The one-dimensional soft-Coulomb model of H₅⁺

Four electrons on a continuous line repel by w(r) = 1/√(r² + 0.25), in atomic units. Fixed nuclei of charges 1, 1, 1, 1 and 1 at x = −6.25, −3.75, 0.25, 2.25 and 6.25 attract each with v(x) = −1/√((x + 6.25)² + 0.25) − 1/√((x + 3.75)² + 0.25) − 1/√((x − 0.25)² + 0.25) − 1/√((x − 2.25)² + 0.25) − 1/√((x − 6.25)² + 0.25). E is the lowest singlet, and E′ the second singlet. Nuclear repulsion is not included.

Bounds, including those on v, orbital energies and Onsager's cost, are rounded outwards (lower ones down, upper ones up). Gaps come from the printed numbers.

Cutting the line at ±12 with Neumann conditions can only lower E, and v ≥ −0.501 outside. With one, two, three or four electrons out there, their repulsion dropped and the rest bounded as below, the energy is at least −5.939 − 0.501 = −6.440, −4.447 − 2 × 0.501 = −5.449, −2.446 − 3 × 0.501 = −3.949 or −4 × 0.501 = −2.004. So a lower bound for |x| < 12 holds on the whole line, up to −6.440.

At the nuclei, v(−6.25) = −2 − 1/√6.5 − 1/√42.5 − 1/√72.5 − 1/√156.5 = −2.743, v(−3.75) = −1/√6.5 − 2 − 1/√16.25 − 1/√36.25 − 1/√100.25 = −2.906, v(0.25) = −1/√42.5 − 1/√16.25 − 2 − 1/√4.25 − 1/√36.25 = −3.053, v(2.25) = −1/√72.5 − 1/√36.25 − 1/√4.25 − 2 − 1/√16.25 = −3.017 and v(6.25) = −1/√156.5 − 1/√100.25 − 1/√36.25 − 1/√16.25 − 2 = −2.594. Inside the cuts, orbitals 1 to 6 have energies of at least −2.446, −2.189, −1.973, −1.849, −1.787, −1.290. Dropping w gives E ≥ −2 × 2.446 − 2 × 2.189 = −9.270.

Onsager: w is positive definite, so the four electrons with countercharges 0.6, 0.7, 0.7, 0.7 and 0.5 at −6.25, −3.75, 0.25, 2.25 and 6.25 have energy ≥ 0, self-terms included. In place of their repulsion, v becomes −0.4/√((x + 6.25)² + 0.25) − 0.3/√((x + 3.75)² + 0.25) − 0.3/√((x − 0.25)² + 0.25) − 0.3/√((x − 2.25)² + 0.25) − 0.5/√((x − 6.25)² + 0.25), at a cost of ½(4 + 0.6² + 0.7² + 0.7² + 0.7² + 0.5²)w(0) + 0.49w(2) + 0.42w(2.5) + 0.84w(4) + 0.84w(6) + 0.42w(6.5) + 0.42w(8.5) + 0.35w(10) + 0.3w(12.5) ≤ 7.004. The new levels inside the cuts give E ≥ −2 × 0.743 − 2 × 0.702 − 7.004 = −9.894, worse than dropping w.

A preliminary trial state gives E ≤ −7.13. Bazley's inequality w ≥ P[P(w + c)⁻¹P]⁻¹P − c holds for any projection P and shift c > 0. If P keeps the orbital products with energy under the cutoff −7.13 + 6c, all others stay at or above −7.13, and a finite matrix gives the bound. Projected singly, the pairs in the orbitals (1,1,2,2), even or odd under exchange, would trade means for harmonic means:
pair | number | ⟨w⟩ | 1/⟨1/(w + 0.02)⟩ − 0.02
(1,1) even | 1 | 1.027 | 0.766
(1,2) odd | 3 | 0.201 − 0.004 ≈ 0.197 | 0.181
(1,2) even | 1 | 0.201 + 0.004 ≈ 0.205 | 0.182
(2,2) even | 1 | 0.975 | 0.678
First order is about −9.270 + 1.027 + 3 × 0.197 + 0.205 + 0.975 ≈ −6.472. The cutoff −7.01 keeps 178 singlets and gives −7.175. The best trial state's main configurations in the first eight orbitals have these uncertified weights.
orbitals | energy | in that matrix's lowest state | in the best trial state
(1,2,2,5) | −2.446 − 2 × 2.189 − 1.787 = −8.611 | 0.3577 | 0.4562
(1,1,2,5) | −2 × 2.446 − 2.189 − 1.787 = −8.868 | 0.2858 | 0.1423
(1,2,4,5) | −2.446 − 2.189 − 1.849 − 1.787 = −8.271 | 0.0960 | 0.1163
(1,4,4,5) | −2.446 − 2 × 1.849 − 1.787 = −7.931 | 0.0638 | 0.0982
(1,2,5,6) | −2.446 − 2.189 − 1.787 − 1.290 = −7.712 | 0.0166 | 0.0220
(1,2,2,3) | −2.446 − 2 × 2.189 − 1.973 = −8.797 | 0.0178 | 0.0218
(1,1,4,5) | −2 × 2.446 − 1.849 − 1.787 = −8.528 | 0.0336 | 0.0194
all others | – | 0.1287 | 0.1238

Rayleigh–Ritz with walls at ±12 gives upper bounds, and gaps are relative to w's effect, 2.11.
c | cutoff | Neumann states | lower | upper | gap | time
0.02 | −7.01 | 178 | −7.175 | −7.151 | 1.1% | 90 ms
0.15 | −6.23 | 454 | −7.1659 | −7.1561 | 0.46% | 0.23 s
0.3 | −5.33 | 1093 | −7.1625 | −7.1576 | 0.23% | 0.87 s
At the fixed cutoff −6.23, c = 0.0075 gives −7.1682, c = 0.075 gives −7.1669, c = 0.15 gives −7.1659 and c = 0.165 gives only the omitted states' −6.23 − 6 × 0.165 = −7.22. Altogether −7.1625 ≤ E ≤ −7.1576.

The same method encloses the other state.
state | bound without w (inside the cuts) | main orbitals and weight | lower | upper | minus E
second singlet | −9.054 | (1,1,2,5), 46% | −7.1373 | −7.1301 | [0.0203, 0.0324]

Moving the five nuclei gives:
spacings | nuclear repulsion | that plus E | E′ − E
1.5, 3, 1, 3 | 3.3425 | [−5.333, −5.307] | [0.033, 0.089]
2, 3.5, 1.5, 3.5 | 2.6174 | [−5.178, −5.156] | [0.022, 0.065]
2.5, 4, 2, 4 | 2.15627 | [−5.0063, −5.0013] | [0.0203, 0.0324]
3, 4.5, 2.5, 4.5 | 1.8365 | [−4.8980, −4.8947] | [0.0149, 0.0232]
4, 5.5, 3.5, 5.5 | 1.4199 | [−4.78059, −4.77971] | [0.00109, 0.00347]
The total rises at each step outwards.